Delsarte–Yudin and Cohn–Woo three-point bounds for 68 particles on the sphere S⁵ with the Riesz repulsion 1/r⁶

N = 68 classical particles lie on the unit sphere in ℝ⁶, and r is the chord between two. The energy E sums 1/r⁶ over all 2278 pairs, and E₀ is its minimum.

Bounds are rounded outwards (lower ones down, upper ones up). The percentages that pairs and triples leave or close come from the printed bounds.

With t = x·y = 1 − r²/2, a pair has f(t) = 1/(2 − 2t)³. The zonal polynomials of S⁵ are P₁ = t, P₂ = (6t² − 1)/5, P₃ = (8t³ − 3t)/5, P₄ = (80t⁴ − 48t² + 3)/35, P₅ = (24t⁵ − 20t³ + 3t)/7, P₆ = (112t⁶ − 120t⁴ + 30t² − 1)/21, … By the addition theorem, each structure factor S_k = 1 + (1/34) Σ_pairs P_k(t) is a sum of squares. For h = Σ c_k P_k,
E = 2312 c₀ − 34 h(1) + Σ_pairs (f − h) + 34 Σ_(k≥1) c_k S_k,
so E₀ ≥ 2312 c₀ − 34 h(1) if h ≤ f and c₁, c₂, … ≥ 0.

Where should h touch f? The uniform moments are ⟨t^j⟩ = 0, 1/6, 0, 1/16, 0, 1/32, … If S₁ to S_m vanished, a particle's 67 partners would have Σ t^j = 68⟨t^j⟩ − 1 = −1, 31/3, −1, 13/4, −1, 9/8, … up to j = m. Rule m, the Gauss or Radau quadrature for these sums, puts w partners at each root t of a polynomial. As f's derivatives are nonnegative, its Hermite interpolant there is an h ≤ f. Each has c_k ≥ 0, and proves E₀ ≥ 34 Σ w f. The last column is the rule's own 1 + Σ w P_(m+1)(t), which no real configuration can make negative. All entries are calculated from the unrounded t and w.
m | polynomial | t (w) | f(t) | lower bound | S_(m+1)
1 | 67t + 1 | −0.015 (67) | 0.1196 | 272 | −12
2 | (t + 1)(99t − 14) | −1 (9.18), 0.141 (57.82) | 0.01563, 0.1975 | 393 | −13
3 | 183t² + 15t − 28 | −0.434 (31.28), 0.352 (35.72) | 0.04236, 0.4601 | 603 | −3.6
4 | (t + 1)(112t² − 13t − 14) | −1 (2.09), −0.300 (36.18), 0.416 (28.72) | 0.01563, 0.05686, 0.6286 | 684.9 | −2.8
5 | 328t³ + 120t² − 93t − 15 | −0.683 (10.01), −0.145 (33.77), 0.462 (23.22) | 0.02622, 0.08329, 0.8029 | 738.4 | 0.62
At m = 6 the rule needs w = −1.2 at t = −1. Rule 5 has S₇ = 3.5, S₈ = 1.4, S₉ = −0.95, S₁₀ = 0.94, S₁₁ = 1.5. Imposing S_k ≥ 0 up to k = 20 gives 744.0.

For an explicit h of degree 5, round the nodes to −0.7, −0.7, −0.15, −0.15, 0.45, 0.45 (doubled where h is tangent). Calculated unrounded and shown to 4 decimals, f's divided differences are
order 0: 0.0254, 0.0254, 0.0822, 0.0822, 0.7513, 0.7513
order 1: 0.0449, 0.1032, 0.2144, 1.1152, 4.0981
order 2: 0.106, 0.2022, 1.5013, 4.9715
order 3: 0.1751, 1.1296, 5.7835
order 4: 0.8301, 4.0469
order 5: 2.7972
h = 0.0254 + 0.0449(t + 0.7) + 0.106(t + 0.7)² + 0.1751(t + 0.7)²(t + 0.15) + 0.8301(t + 0.7)²(t + 0.15)² + 2.7972(t + 0.7)²(t + 0.15)²(t − 0.45)
= 0.1169 + 0.2701t + 0.4769t² + 2.0547t³ + 4.3266t⁴ + 2.7972t⁵
= 0.4668 + 1.5651 P₁ + 2.5607 P₂ + 2.7411 P₃ + 1.8929 P₄ + 0.8158 P₅.
Here f − h = (t + 0.7)²(t + 0.15)²(t − 0.45)² f⁽⁶⁾(ξ)/720 ≥ 0, h(1) = 10.0424 and E₀ ≥ 737.

Could real particles follow rule 5? Call its shells A, B, C. The polynomials ℓ_a = Σ ℓ_ak P_k that are 1 on shell a and 0 on the others are 0.1618 − 0.5147 P₁ + 1.3527 P₂, 0.4559 − 0.6765 P₁ − 2.5518 P₂, 0.3822 + 1.1913 P₁ + 1.1991 P₂. Sums of their products would be uniform averages, so a pair in shell c, at t, would carry 68 Σ ℓ_ak ℓ_bk P_k(t)/n_k − ℓ_a(1)δ_bc − ℓ_b(1)δ_ac triangles with the other sides a and b, where n_k = 1, 6, 20 counts harmonics. The table uses the unrounded t and ℓ, and takes each triangle on one of its sides.
ab on c | Gram determinant | count
AA on A | −1.036 | −0.031
AB on A | −0.089 | 0.873
AC on A | 0.285 | 8.164
BB on A | 0.463 | 18.556
BC on A | 0.391 | 14.346
CC on A | −0.185 | 0.71
BB on B | 0.931 | 15.058
BC on B | 0.764 | 12.22
CC on B | 0.49 | 6.75
CC on C | 0.557 | 12.096
The count is negative for AA on A. The count is positive, although a negative determinant forbids the triangle, for AB on A and CC on A.

For three distinct particles x, y, z let u = x·y, v = x·z, p = y·z − uv and q = (1 − u²)(1 − v²). The zonal polynomials of the azimuths about x become Q₀ = 1, Q₁ = p, Q₂ = (5p² − q)/4, Q₃ = (7p³ − 3pq)/4, Q₄ = (21p⁴ − 14p²q + q²)/8, Q₅ = (33p⁵ − 30p³q + 5pq²)/8, … Averaged over triples, M_k[i, j] = 66⟨u^i v^j Q_k⟩ + ⟨u^(i+j) (1 − u²)^k⟩ is positive semidefinite, by the same addition theorem, and the Gram determinant requires q ≥ p². A semidefinite program adds this up to total degree D, and interval arithmetic verifies its bound.
D | moments | nearest shells t (w) with w > 0.06, uncertified | lower bound | seconds
10 | 66 | −0.74 (5.9), −0.44 (10.1), −0.09 (28.7), 0.47 (22.3) | no gain | 0.9
12 | 101 | −0.74 (5.9), −0.44 (10), −0.23 (0.1), −0.09 (28.6), 0.47 (22.3) | no gain | 2.6
14 | 146 | …, −0.49 (2.2), −0.39 (8.6), −0.09 (27.4), 0.17 (0.4), 0.47 (22.1) | 744.5 | 3.7
16 | 203 | …, −0.44 (7.7), −0.24 (7.3), −0.08 (22.3), 0.1 (1.4), 0.47 (21.9) | 745.6 | 12

The best of 1000 numerical descents has, numerically, 51 kinds of site, with t from −0.886 to 0.609. Its verified energy gives 745.6 ≤ E₀ ≤ 766.4. Pairs alone leave 2.9% of the upper bound. Triples close 0% of that at D = 10, 0% at D = 12, 2.2% at D = 14 and 7.1% at D = 16, leaving 2.7%.

At D = 16 the gain over pairs (uncertified) falls to 88% without q ≥ p², 94% without M₀, 35% without M₁, 23% without M₂, 26% without M₃, 66% without M₄ and 60% without M₅. These tests don't cover the other constraints. S₁ to S₉ are 0, 0.00028, 0, 0.0033, 0, 0.98, 2.9, 1.3, 0.051 in the relaxed optimum (where 0 means under 10⁻⁴) and 1.7×10⁻⁵, 0.0013, 0.0018, 0.028, 0.038, 1.3, 2.5, 0.94, 0.45 in the trial. On the trial, the certificate's slack comes from penalized triangles (36%), M₅ (21%), M₄ (12%), M₂ (10%), M₃ (10%) and smaller terms (11%). No pair's slack can exceed the gap, so interval bounds on it show that a ground state has every r ≥ 0.49.